Ground-state bootstrap of four capacitively coupled Josephson junctions

Superconducting islands 1, 2, 3 and 4 and the ground, 0, are joined by the junctions 1–0, 1–2 (area 2), 1–3 (area 0.5) and 1–4 (area 0.5). A junction of the default area, 1, has capacitance C and Josephson energy 15, in units of e²/2C. A further capacitance 2C joins each of 1–0, 2–0, 3–0 and 4–0. H = 4nᵀc⁻¹n + V, where c is the capacitance matrix in units of C, nⱼ = −i ∂/∂φⱼ counts Cooper pairs, with no cut-off, and
  V = −15 cos φ₁ − 7.5 cos(φ₁ − φ₄) − 7.5 cos(φ₁ − φ₃) − 30 cos(φ₁ − φ₂).
Bound the ground energy E₀ on both sides.

Bounds, including derived ones, are rounded outwards (lower ones down, upper ones up). Gaps and growth factors come from the printed numbers.

Here c = [6, −2, −0.5, −0.5; −2, 4, 0, 0; −0.5, 0, 2.5, 0; −0.5, 0, 0, 2.5], so the charging energy is (100n₁² + 100n₁n₂ + 40n₁n₃ + 40n₁n₄ + 145n₂² + 20n₂n₃ + 20n₂n₄ + 196n₃² + 8n₃n₄ + 196n₄²)/120. The ground state is invariant under (φ₁, φ₂, φ₃, φ₄) → (−φ₁, −φ₂, −φ₃, −φ₄) and (φ₃, φ₄) → (φ₄, φ₃). For an angle θ, write i[H, θ] = 2κm with [θ, m] = i, and V′ = i[m, V]. The stationarity of m sin tθ is the recursion 2κt⟨m cos tθ m⟩ = ⟨V′ sin tθ⟩ − ½κt³⟨cos tθ⟩. For instance, at t = 1:
  θ = φ₁: κ = 5/6, m = n₁ + 0.5n₂ + 0.2n₃ + 0.2n₄, V′ = 15 sin φ₁ + 6 sin(φ₁ − φ₄) + 6 sin(φ₁ − φ₃) + 15 sin(φ₁ − φ₂)
    ⟨m cos θ m⟩ = 4.5 − 0.25⟨cos φ₁⟩ + 4.5⟨cos φ₂⟩ + 1.8⟨cos φ₃⟩ + 1.8⟨cos φ₄⟩ − 4.5⟨cos 2φ₁⟩ − 1.8⟨cos(2φ₁ − φ₄)⟩ − 1.8⟨cos(2φ₁ − φ₃)⟩ − 4.5⟨cos(2φ₁ − φ₂)⟩
  θ = φ₁ − φ₄: κ = 32/15, m = 0.3125n₁ + 0.15625n₂ + 0.0625n₃ − 0.6875n₄, V′ = 4.6875 sin φ₁ + 7.5 sin(φ₁ − φ₄) + 1.875 sin(φ₁ − φ₃) + 4.6875 sin(φ₁ − φ₂)
    ⟨m cos θ m⟩ = (1800 + 1125⟨cos φ₄⟩ − 512⟨cos(φ₁ − φ₄)⟩ + 1125⟨cos(φ₂ − φ₄)⟩ + 450⟨cos(φ₃ − φ₄)⟩ − 1125⟨cos(2φ₁ − φ₄)⟩ − 1800⟨cos(2φ₁ − 2φ₄)⟩ − 450⟨cos(2φ₁ − φ₃ − φ₄)⟩ − 1125⟨cos(2φ₁ − φ₂ − φ₄)⟩)/2048

For a real periodic F, H is the local energy ε = (H exp F)/exp F plus a positive form in the operators ∂ⱼ − ∂ⱼF. Take
  F = 1.2 cos φ₁ + cos(φ₁ − φ₄) + cos(φ₁ − φ₃) + 2.9 cos(φ₁ − φ₂)
  ∂₁F = −1.2 sin φ₁ − sin(φ₁ − φ₄) − sin(φ₁ − φ₃) − 2.9 sin(φ₁ − φ₂)
  ∂₂F = 2.9 sin(φ₁ − φ₂)
  ∂₃F = sin(φ₁ − φ₃)
  ∂₄F = sin(φ₁ − φ₄)
  ε = (−37509 − 67200 cos φ₁ − 6960 cos φ₂ − 3840 cos φ₃ − 3840 cos φ₄ + 2880 cos 2φ₁ − 25760 cos(φ₁ − φ₄) − 25760 cos(φ₁ − φ₃) − 127180 cos(φ₁ − φ₂) − 4640 cos(φ₂ − φ₄) − 4640 cos(φ₂ − φ₃) − 2560 cos(φ₃ − φ₄) + 3840 cos(2φ₁ − φ₄) + 3840 cos(2φ₁ − φ₃) + 6960 cos(2φ₁ − φ₂) + 5120 cos(2φ₁ − 2φ₄) + 2560 cos(2φ₁ − φ₃ − φ₄) + 5120 cos(2φ₁ − 2φ₃) + 4640 cos(2φ₁ − φ₂ − φ₄) + 4640 cos(2φ₁ − φ₂ − φ₃) + 24389 cos(2φ₁ − 2φ₂))/4800
A sum of squares proves ε ≥ −51.8, so E₀ ≥ −51.8.

At level L, an operator O combines products of up to L of V's exponentials, and of up to L − 1 with one nⱼ. Every state has ⟨O†O⟩ ≥ 0, and the ground state is stationary and has ⟨O†[H, O]⟩ ≥ 0 too. The least and greatest ⟨H⟩ that they allow bound E₀, by exactly checked semidefinite duals. The gap is from the lower bound to the best trial energy, relative to the zero-point energy, E₀ − min V ≈ 11.5.

L | operators | lower, from ⟨O†O⟩ alone | lower | upper | gap | seconds
1 | 13 | −49.18 | −49.09 | none | 0.052 | 0.1
2 | 77 | −48.518 | −48.4985 | −46.86 | 6.4×10⁻⁴ | 7

Trial states give E₀ ≤ −46.33 (a product state) and E₀ ≤ −48.4911 (all |nⱼ| ≤ 12). With constraints left out at level 2:

restriction | lower | distance from the best trial energy grows by
only multiples of one term's angle | −48.5000 | ×1.2
⟨O†[H, O]⟩ ≥ 0 only at level 1, stationarity kept | −48.517 | ×3.5
no product of two exponentials | −48.535 | ×5.9
no new operator uses φ₁ | −48.560 | ×9.3
no new operator uses φ₁ − φ₂ | −48.63 | ×19

The constraints bound other means too. The last two columns are uncertified.

mean of | certified at level 2, with ⟨H⟩ ≤ the trial energy | an optimum of ⟨O†O⟩ ≥ 0 at level 1 | product state
cos φ₁ | [0.92422, 0.92492] | 0.92 | 0.96
cos(φ₁ − φ₂) | [0.92981, 0.93013] | 0.93 | 0.89
cos(φ₁ − φ₃) | [0.8169, 0.8193] | 0.82 | 0.79
n₁² | [3.1330, 3.1378] | 2.84 | 2.82
n₁n₂ | [−1.4065, −1.4041] | −1.31 | 0 within 10⁻⁴
n₄² | [0.662, 0.673] | 0.55 | 0.67

O = −sin φ₁ + 0.3 sin(φ₁ − φ₄) + 0.3 sin(φ₁ − φ₃) + 0.2 sin(φ₁ − φ₂) has zero mean, ⟨O[H, O]⟩ ≤ 0.419 and ⟨O²⟩ ≥ 0.127, so E₁ − E₀ ≤ 3.300 (diagonalization gives 3.032). The harmonic approximation min V + ½Σω, with min V ≈ −60 and ω ≈ 3.21, 4.90, 6.32, 9.34, gives −48.115, which is provably too high.